A wire network of six cells at flux 1/3 per square

· 1 · ·
2 3 · ·
4 3 5 6
4 · · ·

Equal digits mark the unit squares of one cell, and thin wires follow the cells' outlines. With f = 1/3 flux quanta per square, bound the lowest eigenvalue λ of (−i d/ds − a)², where a is the vector potential along a wire and junctions are Kirchhoff. In a superconductor, λ sets the Little–Parks shift of Tc.

Bounds are rounded outwards (lower ones down, upper ones up). Percentages come from the printed bounds.

From the picture's lower left corner, the junctions are at A(1, 3), B(2, 3), C(0, 2), D(1, 2), E(2, 2), F(3, 2), G(1, 1), H(2, 1), I(3, 1). A ring of length P whose flux is δ from an integer costs at least (2πδ/P)². Share out each wire's kinetic energy among rings:

cells enclosed | wires | P | flux | level | share | share×level ≥
1 | AB AB′ | 4 | 1/3 | π²/36 | 1/2 | 0.1370
2 | AC AD CD | 4 | 1/3 | π²/36 | 1/2 | 0.1370
3 | AB AD BE DG EH GH | 6 | 2/3 | π²/81 | 1/2 | 0.0609
4 | CD CG DG | 6 | 2/3 | π²/81 | 1/2 | 0.0609
6 | FI FI′ | 4 | 1/3 | π²/36 | 1/2 | 0.1370
5, 6 | EF EH FI′ HI | 6 | 2/3 | π²/81 | 1/2 | 0.0609
1, 2, 3, 4, 5 | AB′ AC BE CG EF FI GH HI | 14 | 7/3 | π²/441 | 1/2 | 0.0111

No wire's shares may exceed 1 in all, and each wire collects share×level from every ring through it. The phase θ is for later.

wire | cells beside it | ℓ | θ = 2πf∫x dy | share used | cost per probability
AB | 1, 3 | 1 | 0 | 1 | 0.1370 + 0.0609 = 0.1979
AB′ | 1 | 3 | −2π/3 | 1 | 0.1370 + 0.0111 = 0.1481
AC | 2 | 2 | 0 | 1 | 0.1370 + 0.0111 = 0.1481
AD | 2, 3 | 1 | −2π/3 | 1 | 0.1370 + 0.0609 = 0.1979
BE | 3 | 1 | −4π/3 | 1 | 0.0609 + 0.0111 = 0.0720
CD | 2, 4 | 1 | 0 | 1 | 0.1370 + 0.0609 = 0.1979
CG | 4 | 4 | 2π/3 | 1 | 0.0609 + 0.0111 = 0.0720
DG | 3, 4 | 1 | −2π/3 | 1 | 0.0609 + 0.0609 = 0.1218
EF | 5 | 1 | 0 | 1 | 0.0609 + 0.0111 = 0.0720
EH | 3, 5 | 1 | −4π/3 | 1 | 0.0609 + 0.0609 = 0.1218
FI | 5, 6 | 1 | −2π | 1 | 0.1370 + 0.0111 = 0.1481
FI′ | 6 | 3 | −8π/3 | 1 | 0.1370 + 0.0609 = 0.1979
GH | 3 | 1 | 0 | 1 | 0.0609 + 0.0111 = 0.0720
HI | 5 | 1 | 0 | 1 | 0.0609 + 0.0111 = 0.0720

The cheapest wire bounds the whole, so λ ≥ 0.0720, set by BE, CG, EF, GH and HI. From above, London's trial state has constant modulus. If its phase winds (0, 0, 1, 1, 0, 0) times around the cells, its loop currents 2πj obey Kirchhoff's equations, with lengths as resistances and winding − flux as the source:

4j₁ − j₃ = −1/3
4j₂ − j₃ − j₄ = −1/3
−j₁ − j₂ + 6j₃ − j₄ − j₅ = 1 − 2/3
−j₂ − j₃ + 6j₄ = 1 − 2/3
−j₃ + 4j₅ − j₆ = −1/3
−j₅ + 4j₆ = −1/3

Thus j ≈ (−0.0778, −0.0657, 0.0222, 0.0483, −0.1052, −0.1096), and Σj×(right side) ≈ 0.1429. Times 4π², over the total length 22, this gives λ ≤ 0.2565. The windings (0, 0, 1, 1, 0, 1) give the next-lowest value, 0.3432.

Solving on each wire gives an exact count. The levels below k² number Σ⌊kℓ/π⌋ plus the negative pivots of the Hermitian matrix with diagonal Σ cot kℓ and off-diagonals −Σexp(iθ)/sin kℓ.

Here every kℓ is below π, so only the pivots count.

k | pivots, A to I | count
0.4535 | 5.10, 3.55, 2.20, 3.05, 4.53, 3.17, 1.58, 1.18, 0.0038 | 0
0.4536 | 5.10, 3.55, 2.20, 3.04, 4.53, 3.17, 1.58, 1.18, −0.013 | 1

The count gives 0.205662 ≤ λ ≤ 0.205753. The rings reach 35% of that upper bound, and London's exceeds it by 25%.

The three methods at this and other fields:

flux f | rings' bound, best shares | λ | London's bound | windings
1/16 | 0.0176 | 0.0297 to 0.0298 | 0.0300 | (0, 0, 0, 0, 0, 0)
1/8 | 0.0587 | 0.113 to 0.114 | 0.120 | (0, 0, 0, 0, 0, 0)
3/16 | 0.0800 | 0.159 to 0.160 | 0.181 | (0, 0, 1, 0, 0, 0)
1/4 | 0.117 | 0.219 to 0.220 | 0.240 | (0, 0, 1, 0, 0, 0)
1/3 | 0.0772 | 0.205662 to 0.205753 | 0.257 | (0, 0, 1, 1, 0, 0)
3/8 | 0.0721 | 0.194 to 0.195 | 0.303 | (0, 0, 1, 1, 0, 0)
1/2 | 0.112 | 0.187 to 0.188 | 0.411 | (0, 1, 1, 1, 0, 1)